A moment bootstrap for the extended Hubbard model on the triangular necklace at n = 7/6

Spin-½ electrons move on an infinite one-dimensional lattice with sites A, B and C in each cell. Each cell's bonds, with the far end's cell offset in brackets, are of three types:
  α (in triangles): A–B, A–C, with t = 1, V = 3
  β (in triangles): B–C, with t = 1, V = 3
  γ (backbone): A–A(1), with t = 0.25, V = 0.75
Coordination numbers are 4 for A, and 2 for B and C.

  H = Σ_bonds [−t T_ij + V n_i n_j] + Σ_sites U d_i,

with T_ij = Σ_σ (c†_iσ c_jσ + h.c.), n_i = n_i↑ + n_i↓ and d_i = n_i↑ n_i↓. Here U = 3. There are n = 7/6 electrons per site, or 7/2 per cell, and e is the ground-state energy per site. Which families of operators raise the lower bound on e most?

Bounds on e are rounded outwards (lower ones down, upper ones up). Gaps and percentages come from the rounded bounds.

For any operators O_a, the matrix ⟨O_a† O_b⟩ is positive semidefinite. The expectation values (moments) of a ground state averaged over the symmetries of H obey this. So the least energy of all symmetric moments that do, and that have the given density, is a lower bound, which a sum of squares certifies. Sites are named by position, so B1 is site B of cell 1. The equations of motion
  [c↑(A1), H] = −0.25 [c↑(A0) + c↑(A2)] + 3 n↓(A1) c↑(A1) − [c↑(B1) + c↑(C1)] + 0.75 [n(A0) + n(A2)] c↑(A1) + 3 [n(B1) + n(C1)] c↑(A1),
  [c↑(B0), H] = −[c↑(A0) + c↑(C0)] + 3 n↓(B0) c↑(B0) + 3 [n(A0) + n(C0)] c↑(B0)
suggest which O to try.

Positive density matrices on single bonds, kept throughout, give e ≥ 2.18480. At that optimum the amplitudes g = ⟨c†_i↑ c_j↑⟩ around site A have Σg² = 2 × 0.4091² + 2 × 0.4768² ≈ 0.789, above Pauli's limit ⟨n↑⟩(1 − ⟨n↑⟩) = 0.500 × 0.500 ≈ 0.250. Operators are taken from windows: those of radius 0 to 3, counted in bonds, around the site B0 hold 1, 3, 5 and 11 sites. Taking as O every c_i and c†_i in the largest window gives 2.66579. That optimum has Σg² = 2 × 0.2024² + 2 × 0.2324² ≈ 0.190. The site is empty, spin up, spin down or doubly occupied with probabilities 0.472, 0.031, 0.031 and 0.466, for which Cauchy–Schwarz allows 0.031(√0.472 + √0.466)² ≈ 0.058, so no state has these moments. Adding b_iσ = (2n_i,−σ − 1)c_iσ gives 2.86733. With windows of radius 0, 1, 2 and 3 this bound is 2.18480, 2.75665, 2.86015 and 2.86733.

Upper bounds come from trial states. Uncorrelated sites, filled at random so as to minimize just the on-site terms, have energy 709/144. A Hartree–Fock state (local spins up to 0.13, a net spin of 0.08 per site) gives e ≤ 3.74310. Matrix-product states of bond dimension 16 and 40 give e ≤ 3.73873 and 3.73870. A gap is the distance from a lower bound to 3.73870, relative to the energy 709/144 − 3.73870 ≈ 1.18491 gained over the uncorrelated sites.

Each round now tries every remaining family and keeps the best. One-site operators fill the window of radius 3, and the others that of radius 2, which has 5 bonds. Here a pair i, j is a bond; a triple i, j, k is any three connected sites; l is two bonds from i; ñ_i = n_i − 1; S is the spin. Adjoints and all spin components are included. The 3-site ρ is the density matrix of the sites A0 B0 C0, A0 B0 A1 and A0 A1 A2. A ground state also has ⟨[H, O]⟩ = 0, which is tried for number-conserving O of low degree whose equation needs no new moments. Each entry is the rise of the rounded lower bound, in percent of the distance 0.87137 from 2.86733 to the upper bound, and 0 stands for anything under 0.05.
family | new moments at first | round 1 | round 2 | round 3 | round 4 | round 5
{n_i, n_i², S_i, c†_i c_j} | 92 | 82.5 | 2.6 | 0.2 | 0.2 | kept
{c_i c_i, c_i c_j} | 32 | 29.5 | 0 | 0 | 0 | 0
ñ_i c_j | 58 | 83.8 | 4.8 | kept | kept | kept
S_i c_j | 61 | 5.9 | 0.3 | 0.2 | 0.2 | 0.2
c†_i c_j c_j | 60 | 0.8 | 0.1 | 0.2 | 0.1 | 0.1
S_i S_j | 8 | 0 | 0 | 0 | 0 | 0
ñ_i ñ_j | 7 | 0 | 0 | 0 | 0 | 0
S_i b_j | 61 | 1.6 | 0.1 | 0.1 | 0 | 0
c†_i c_j c_k | 241 | 0.3 | 0.4 | 0.8 | kept | kept
c_i c_l | 12 | 0 | 0 | 0 | 0 | 0
S_i c_l | 63 | 0.2 | 0 | 0 | 0 | 0
S_i S_l | 9 | 0 | 0 | 0 | 0 | 0
3-site ρ | 163 | 93.7 | kept | kept | kept | kept
⟨[H, O]⟩ = 0 | 0 | no equations | 0.1 | 0.2 | 0 | 0
Most of what {n_i, n_i², S_i, c†_i c_j} offered in round 1 is also supplied by 3-site ρ. Most of what ñ_i c_j offered in round 1 is also supplied by 3-site ρ.

In the ladder each row adds to those above it. The last columns are some uncertified means at one optimum. Sums and limits use their unrounded values.
added | moments | largest matrix | seconds for this solve alone | lower bound | gap | d_i on A | T_ij on α | n_i n_j on α | T_ij on β | n_i n_j on β | Σg² | its Cauchy–Schwarz limit
bonds only | 30 | 4 | <0.1 | 2.18480 | 131% | 0.325 | 1.636 | 0.743 | 1.389 | 1.136 | 0.789 | 0.227
c_i | 40 | 11 | <0.1 | 2.66579 | 91% | 0.466 | 0.810 | 0.535 | 0.837 | 1.025 | 0.190 | 0.058
b_i | 63 | 22 | <0.1 | 2.86733 | 74% | 0.410 | 0.843 | 0.605 | 0.608 | 1.030 | 0.108 | 0.148
3-site ρ | 226 | 22 | 0.2 | 3.68338 | 4.7% | 0.141 | 1.037 | 0.747 | 0.353 | 1.916 | 0.163 | 0.223
ñ_i c_j | 256 | 32 | 0.2 | 3.72545 | 1.1% | 0.097 | 1.054 | 0.712 | 0.297 | 1.977 | 0.152 | 0.214
c†_i c_j c_k | 456 | 68 | 0.5 | 3.73225 | 0.54% | 0.075 | 1.170 | 0.587 | 0.068 | 2.173 | 0.175 | 0.194
{n_i, n_i², S_i, c†_i c_j} | 512 | 68 | 0.5 | 3.73422 | 0.38% | 0.079 | 1.148 | 0.602 | 0.110 | 2.150 | 0.170 | 0.196
S_i c_j | 549 | 78 | 1 | 3.73569 | 0.25% | 0.071 | 1.172 | 0.581 | 0.064 | 2.181 | 0.175 | 0.192
all the others at once | 809 | 108 | 3 | 3.73620 | 0.21% | 0.067 | 1.189 | 0.570 | 0.036 | 2.203 | 0.179 | 0.189
A spin with four neighbours has Σ_j S_i·S_j ≥ −1.5. In the row 'c_i', site A holds a spin with probability 0.062, which allows −0.093, yet the sum is −0.146. The later rows respect this to 0.01 at that site.

From the bound 3.73569 after round 5, leaving out 3-site ρ costs 0.07949; c_i costs 0.01823; ñ_i c_j costs 0.01476; c†_i c_j c_k costs 0.00718; {n_i, n_i², S_i, c†_i c_j} costs 0.00211; S_i c_j costs 0.00147; b_i costs 0.00071.

Result: 3.73620 ≤ e ≤ 3.73870, a gap of 0.21%.